Testing whether energies add for a sech-type well on the line

(a) A particle on the line has H = −d²/dx² + V with V = −8 sech²x + 16 sech⁴x − 6 sech⁶x (ħ²/2m = 1). E₀ is its lowest energy. The ground state has no node, so work among even states. Put y = sech²x ∈ (0, 1], so that y′ = −2y tanh x, tanh²x = 1 − y and V = −8y + 16y² − 6y³. Let e₁ and e₂ be the corresponding energies with V replaced by V₁ = −6y³ and by V₂ = 16y² − 8y. Prove or refute the claim E₀ ≥ e₁ + e₂.
(b) As in (a), with V = −12 sech²x + 16 sech⁴x − 6 sech⁶x (which becomes −12y + 16y² − 6y³) and V₂ = 16y² − 12y.

Bounds are rounded outwards (lower ones down, upper ones up). Percentages and bounds on e₁ + e₂ come from the rounded numbers as printed.

(a) Adding the two Hamiltonians counts the kinetic energy twice, so the claim is not automatic. For real W(x), integrating ‖ψ′ + Wψ‖² by parts gives H = A†A + U, with A = d/dx + W and U = V + W′ − W². As A†A ≥ 0, H ≥ inf U, and a number lies under U if the difference can be written with no negative term.

For V₁. The state ψ = (sech x)^a has ⟨yⁿ⁺¹⟩/⟨yⁿ⟩ = 2(a + n)/(2a + 2n + 1), and kinetic energy a²/(2a + 1). So ⟨H⟩ = a²/(2a + 1) − 48a(a + 1)(a + 2)/((2a + 1)(2a + 3)(2a + 5)), which has a minimum near a = 2.52, and a = 3 gives e₁ ≤ 9/7 − 320/77 = −221/77 < −2.87.

For V₂. Take ψ = (1 − y)φ with φ = (sech x)^(1/8), so that ψ′/φ = (17y/8 − 1/8) tanh x. Averaging over the normalized φ², ⟨yⁿ⁺¹⟩/⟨yⁿ⟩ = (8n + 1)/(8n + 5), so ⟨y⟩ = 1/5, ⟨y²⟩ = 9/65, ⟨y³⟩ = 51/455 and ⟨y⁴⟩ = 255/2639. Then
  norm = ⟨1 − 2y + y²⟩ = 1 − 2/5 + 9/65 = 48/65
  kinetic = ⟨1/64 − 35y/64 + 323y²/64 − 289y³/64⟩ = 1/64 − 7/64 + 2907/4160 − 14739/29120 = 9/91
  potential = ⟨−8y + 32y² − 40y³ + 16y⁴⟩ = −8/5 + 288/65 − 408/91 + 4080/2639 = −1408/13195
and e₂ ≤ (9/91 − 1408/13195)/(48/65) = −103/9744 < −0.01.

For V. With W = ay² tanh x, U = −8y + (16 − 4a)y² + (5a − 6)y³ − a²y⁴ + a²y⁵, and inf U is largest near a = −2.69. For W = −2y² tanh x,
  W′ = 8y² − 10y³ and W² = 4y⁴ − 4y⁵
  U = −8y + 24y² − 16y³ − 4y⁴ + 4y⁵
  U + 1 = 1 − 8y + 24y² − 16y³ − 4y⁴ + 4y⁵ = 4y³(y − 1/2)² + (1 − y)[17(y − 7/34)² + 19/68] ≥ 0
so E₀ ≥ −1.

So e₁ + e₂ ≤ −2.88 < −1.00 ≤ E₀, and the claim is true here. Numerically (uncertified) e₁ ≈ −2.913, e₂ ≈ −0.031 and E₀ ≈ −0.203, so the sum is off by 1350% of the binding energy.

(b) For V₁. The state ψ = (sech x)^a has ⟨yⁿ⁺¹⟩/⟨yⁿ⟩ = 2(a + n)/(2a + 2n + 1), and kinetic energy a²/(2a + 1). So ⟨H⟩ = a²/(2a + 1) − 48a(a + 1)(a + 2)/((2a + 1)(2a + 3)(2a + 5)), which has a minimum near a = 2.52, and a = 3 gives e₁ ≤ 9/7 − 320/77 = −221/77 < −2.87.

For V₂. Take ψ = (1 − 3y/4)φ with φ = (sech x)^(2/3), so that ψ′/φ = (2y − 2/3) tanh x. Averaging over the normalized φ², ⟨yⁿ⁺¹⟩/⟨yⁿ⟩ = 2(3n + 2)/(6n + 7), so ⟨y⟩ = 4/7, ⟨y²⟩ = 40/91, ⟨y³⟩ = 640/1729 and ⟨y⁴⟩ = 2816/8645. Then
  norm = ⟨1 − 3y/2 + 9y²/16⟩ = 1 − 6/7 + 45/182 = 71/182
  kinetic = ⟨4/9 − 28y/9 + 20y²/3 − 4y³⟩ = 4/9 − 16/9 + 800/273 − 2560/1729 = 604/5187
  potential = ⟨−12y + 34y² − 123y³/4 + 9y⁴⟩ = −48/7 + 1360/91 − 19680/1729 + 25344/8645 = −448/1235
and e₂ ≤ (604/5187 − 448/1235)/(71/182) < −0.63.

For V. With W = ay² tanh x, U = −12y + (16 − 4a)y² + (5a − 6)y³ − a²y⁴ + a²y⁵, and inf U is largest near a = −0.560. For W = −(y²/2) tanh x,
  W′ = 2y² − 5y³/2 and W² = y⁴/4 − y⁵/4
  U = −12y + 18y² − 17y³/2 − y⁴/4 + y⁵/4
  U + 21/8 = 21/8 − 12y + 18y² − 17y³/2 − y⁴/4 + y⁵/4 = (1/4)y³(y − 1/2)² + (y − 1/2)²(7727/896 − 137y/16) + (729/896)(y − 41/54)² ≥ 0
so E₀ ≥ −21/8 > −2.63.

So e₁ + e₂ ≤ −3.50 < −2.63 ≤ E₀, and the claim is true here. Numerically (uncertified) e₁ ≈ −2.913, e₂ ≈ −0.666 and E₀ ≈ −1.941, so the sum is off by 200% of the zero-point energy (0.818).